Quantum Max Cut on a polyhedron of 8 triangles and 6 quadrilaterals, with weights

On 12 qubits, hᵢⱼ = (1 − SWAPᵢⱼ)/2 projects on a singlet. Bound the top eigenvalue λ of Σ w hᵢⱼ over the 24 edges:
w = 3 on 4–9, 5–8, 6–7, 7–8, 7–9, 8–9
w = 2 on 4–5, 4–6, 5–6, 10–11, 10–12, 11–12
w = 1 on 1–2, 1–3, 1–6, 2–3, 2–5, 3–4, 4–8, 5–7, 6–9, 7–11, 8–12, 9–10

Bounds are rounded outwards (lower ones down, upper ones up). Percentages come from the printed bounds, and the share of λ that the matching achieves is rounded down.

Any state's score bounds λ from below. A maximum cut, {1,4,5,7,10,12} | {2,3,6,8,9,11}, misses 2–3, 4–5, 5–7, 6–9, 8–9, 10–12, and scores 32/2 as a product state. Singlets on the matching 1–2, 4–9, 5–8, 6–7, 10–11 leave 1/4 on the other edges, and score 12 + 30/4 = 19.5.

From above, a star of d edges has Σh ≤ (d+1)/2, so the positive parts of 2⟨h⟩ − 1 form a fractional matching. Its dual, yᵢ + yⱼ ≥ w with y = 2 on {7,8,9}, 1 on {4,5,6,10,11,12} and 1/2 on {1,2,3}, gives λ ≤ (42 + 13.5)/2 = 27.75.

Squares of Hermitian operators are nonnegative, and expand by h² = h and {hᵢⱼ, hᵢₖ} = (hᵢⱼ + hᵢₖ − hⱼₖ)/2. Images are under the 3 symmetries generated by (1 2 3)(4 6 5)(7 8 9)(10 11 12).
  (10 − 4(h₁,₆ + h₅,₆) − 3h₄,₆ − 6h₆,₇)² = 100 − 38(h₁,₆ + h₅,₆) − 30h₄,₆ − 51h₆,₇ − 6(h₁,₄ + h₄,₅) − 8h₁,₅ − 12(h₁,₇ + h₅,₇) − 9h₄,₇, weight 7, 3 images
  (10 − h₄,₈ − 5h₅,₈ − 4(h₇,₈ + h₈,₉) − 3h₈,₁₂)² = 100 − 11h₄,₈ − 45h₅,₈ − 38(h₇,₈ + h₈,₉) − 30h₈,₁₂ − 2.5h₄,₅ − 2(h₄,₇ + h₄,₉) − 1.5h₄,₁₂ − 10(h₅,₇ + h₅,₉) − 7.5h₅,₁₂ − 8h₇,₉ − 6(h₇,₁₂ + h₉,₁₂), weight 8, 3 images
  (5 − 3h₄,₉ − 2(h₇,₉ + h₈,₉) − h₉,₁₀)² = 25 − 13.5h₄,₉ − 10(h₇,₉ + h₈,₉) − 5.5h₉,₁₀ − 3(h₄,₇ + h₄,₈) − 1.5h₄,₁₀ − 2h₇,₈ − (h₇,₁₀ + h₈,₁₀), weight 5, 3 images
  (3 − 2(h₁,₂ + h₁,₃ + h₂,₃))² = 9 − 6(h₁,₂ + h₁,₃ + h₂,₃), weight 45
  (3 − 2(h₇,₈ + h₇,₉ + h₈,₉))² = 9 − 6(h₇,₈ + h₇,₉ + h₈,₉), weight 3
  (3 − 2(h₁₀,₁₁ + h₁₀,₁₂ + h₁₁,₁₂))² = 9 − 6(h₁₀,₁₁ + h₁₀,₁₂ + h₁₁,₁₂), weight 89
The weighted sum is ≥ 0, with constant 3×7×100 + 3×8×100 + 3×5×25 + 45×9 + 3×9 + 89×9 = 6108. Dropping non-edges, each coefficient of −h should reach 267w:
  1–2, 1–3, 2–3: 45×6 = 270
  1–6, 2–5, 3–4: 7×38 = 266, short by 1 each
  4–5, 4–6, 5–6: 7×6 + 7×38 + 7×30 + 8×2.5 = 538
  4–8, 5–7, 6–9: 7×12 + 8×11 + 8×10 + 5×3 = 267
  4–9, 5–8, 6–7: 7×51 + 8×2 + 8×45 + 5×13.5 = 800.5, short by 0.5 each
  7–8, 7–9, 8–9: 2×8×38 + 8×8 + 5×2 + 2×5×10 + 3×6 = 800, short by 1 each
  7–11, 8–12, 9–10: 8×30 + 5×5.5 = 267.5
  10–11, 10–12, 11–12: 89×6 = 534
Since h ≤ 1, λ ≤ (6108 + 7.5)/267 < 22.9045.

Diagonalization certifies 21.6357 ≤ λ ≤ 21.6358. Measured from the lower end, the stars are 28% off and these squares 5.9%. At level k of a hierarchy, a semidefinite program finds the best sum of squares of degree-k polynomials in Paulis or swaps:
  Pauli level 1 (22 moments): λ ≤ 29.9530, 38% off
  swap level 1 (517 moments, 0.2 s): λ ≤ 22.0370, 1.9% off
  Pauli level 2 (517 moments, 0.9 s): λ ≤ 21.8689, 1.1% off

Uncertified ⟨h⟩ at swap level 1 (in brackets, the top eigenstate), for one edge of each symmetry class: 0.50 (0.49) on 1–2, 0.60 (0.52) on 1–6, 0.45 (0.43) on 4–5, 0.16 (0.16) on 4–8, 0.74 (0.79) on 4–9, 0.47 (0.44) on 7–8, 0.55 (0.49) on 7–11, 0.50 (0.49) on 10–11. The relaxation puts 12.041 on the 36 pairs within {1…9}, where a total spin ≥ 1/2 allows (9 − 1)(9 + 3)/8 = 12. That constraint alone gives 22.0328, closing 1% of the gap.

Total spin 6 scores 0. For each lower total spin S, the top eigenvalue, and its bound from swap level 1 with ⟨hS²⟩ = S(S+1)⟨h⟩ imposed:
  S = 5, irrep [11,1], dimension 12 − 1 = 11: x/2 ≈ 7.825, where x⁴ − 36x³ + 448x² − 2281x + 3975 = 0; bound 7.859
  S = 4, irrep [10,2], dimension 66 − 12 = 54: 13.250; bound 13.664
  S = 3, irrep [9,3], dimension 220 − 66 = 154: 17.118; bound 17.741
  S = 2, irrep [8,4], dimension 495 − 220 = 275: 19.853; bound 20.406
  S = 1, irrep [7,5], dimension 792 − 495 = 297: 21.389; bound 21.854
  S = 0, irrep [6,6], dimension 924 − 792 = 132: 21.636; bound 22.023
Only S = 0 and 1 have bounds reaching λ.

By the printed squares alone, the matching achieves 19.5/22.9045 ≥ 85.1% of λ.